A ground-state bootstrap for the self-dual ANNNI chain

Each site n ∈ ℤ has a spin ½, with Pauli matrices Xₙ, Yₙ, Zₙ, and

H = Σₙ [−XₙXₙ₊₁ − Zₙ − 1.5 (ZₙZₙ₊₁ + XₙXₙ₊₂)].

Without a trial state, bound ⟨ZₙZₙ₊₁⟩ and the energy per site, e, in every translation-invariant ground state.

Bounds are rounded outwards (lower ones down, upper ones up). Widths and percentages come from the printed bounds.

A ground state is stationary and no local operator A can lower its energy, so ⟨[H, A]⟩ = 0 and ⟨A†[H, A]⟩ ≥ 0. Here

[H, Xₙ] = 2i(−Yₙ − 1.5Zₙ₋₁Yₙ − 1.5YₙZₙ₊₁),
[H, Yₙ] = 2i(Xₙ − Xₙ₋₁Zₙ + 1.5Zₙ₋₁Xₙ + 1.5XₙZₙ₊₁ − ZₙXₙ₊₁ − 1.5Xₙ₋₂Zₙ − 1.5ZₙXₙ₊₂),
[H, Zₙ] = 2i(Xₙ₋₁Yₙ + YₙXₙ₊₁ + 1.5Xₙ₋₂Yₙ + 1.5YₙXₙ₊₂).

A semidefinite program over locally translation-invariant density matrices on four spins gives only ⟨ZₙZₙ₊₁⟩ ≥ −1. Each line adds one equation, or the real part of one inequality, rescaled and with its strings translated to the origin. It was picked for its gain and brevity, from up to 12 violated ones tried at that step. Its value at the previous optimum and the program's new bound follow. Any last steps that gained almost nothing are left out.
- A = 3X₁ + iY₁Z₂: ⟨4Z₁ + 2X₁X₂ + 30Z₁Z₂ + 6X₁X₃ − 9Z₁Z₃⟩ ≥ 9 (was −39.00), and now ⟨ZₙZₙ₊₁⟩ ≥ −0.135.
- A = 2X₁X₂ + iX₁Y₂ + iY₁X₂: ⟨2Z₁ + 2X₁X₂ − Y₁Y₂ + 5Z₁Z₂ + 3X₁X₃ + 3Z₁Z₃ − 6Z₁Z₂Z₃⟩ ≥ 4 (was 0.75), and now ⟨ZₙZₙ₊₁⟩ ≥ −0.088.
- A = 3X₁ + iY₁: ⟨8Z₁ − 2X₁X₂ − 30Z₁Z₂ − 3X₁X₃⟩ ≤ −6 (was −0.14), and now ⟨ZₙZₙ₊₁⟩ ≥ −0.001.
- A = Y₁X₂: ⟨2Z₁ − 2X₁X₂ + 2Y₁Y₂ + 2X₁Z₂X₃ + 3Y₁Y₂Z₃ + 3X₁Z₃X₄⟩ = 0 (was −2.64), and now ⟨ZₙZₙ₊₁⟩ ≥ 0.051.

Starting afresh from ⟨ZₙZₙ₊₁⟩ ≤ 1:
- A = 2Z₁ + 2Z₂ − iY₁X₂: ⟨2Z₁ + 12X₁X₂ − 8Y₁Y₂ − Z₁Z₂ + 23X₁X₃ − 6X₁X₄⟩ ≥ 4 (was −1.00), and now ⟨ZₙZₙ₊₁⟩ ≤ 0.991.
- A = X₁Y₂: ⟨2Z₁ − 2X₁X₂ + 2Y₁Y₂ + 2X₁Z₂X₃ + 3Z₁Y₂Y₃ + 3X₁Z₂X₄⟩ = 0 (was 1.59), and now ⟨ZₙZₙ₊₁⟩ ≤ 0.986.

Starting afresh from e ≤ 2.201:
- A = X₂ + iZ₁Y₂: ⟨2X₁X₂ + 6Z₁Z₂ + 6X₁X₃ − 3Z₁Z₃⟩ ≥ 3 (was −11.27), and now e ≤ 0.117.
- A = X₁X₂ + 2iX₁Y₂ + 2iY₁X₂: ⟨22Z₁ + 16X₁X₂ − 8Y₁Y₂ + 19Z₁Z₂ + 24X₁X₃ + 24Z₁Z₃ − 12Z₁Z₂Z₃⟩ ≥ 8 (was −20.43), and now e ≤ −0.095.
- A = 2Z₁ − 2iX₁Y₂ − iY₁X₂: ⟨18Z₁ + 12X₁X₂ − 4Y₁Y₂ + 7Z₁Z₂ + 23X₁X₃ + 12Z₁Z₃ − 6X₁X₄⟩ ≥ 4 (was −6.26), and now e ≤ −0.114.

The state may be averaged over complex conjugation and over the Pauli strings that commute with H, which settles many equations. With the remaining ones that fit the window (for single strings A within it), and the inequalities of all A on k adjacent spins, the bounds are as follows. Widths are those of e, relative to the estimate |e| ≈ 2.92612 from the trial state below.

spins | k | equations | ⟨ZₙZₙ₊₁⟩ | e | width / |e| | time
3 | 1 | 0 | 0.063 to 1 | −3.334 to 0.167 | 120% | 0.07 s
4 | 2 | 2 | 0.229 to 0.968 | −3.154 to −0.429 | 93% | 0.1 s
5 | 3 | 12 | 0.381 to 0.912 | −3.057 to −2.597 | 16% | 0.7 s
6 | 3 | 56 | 0.415 to 0.871 | −3.016 to −2.642 | 13% | 9 s

A matrix-product state of bond dimension 32 has ⟨ZₙZₙ₊₁⟩ = 0.5572 and proves e ≤ −2.92612. On six spins:

conditions | ⟨ZₙZₙ₊₁⟩
equations only | −0.897 to 0.871
equations, k = 1 | 0.091 to 0.871
equations, k = 2 | 0.269 to 0.871
equations, k = 3 | 0.415 to 0.871
e ≤ −2.92612 only | 0.296 to 0.836
equations, k = 3, e ≤ −2.92612 | 0.417 to 0.710

On six spins positivity alone gives e ≥ −3.016, and commutators add nothing to these digits. Without a trial state, the best bounds are 0.415 ≤ ⟨ZₙZₙ₊₁⟩ ≤ 0.871 and −3.016 ≤ e ≤ −2.642. They come from the first table's row for six spins. The programs' certificates are not printed.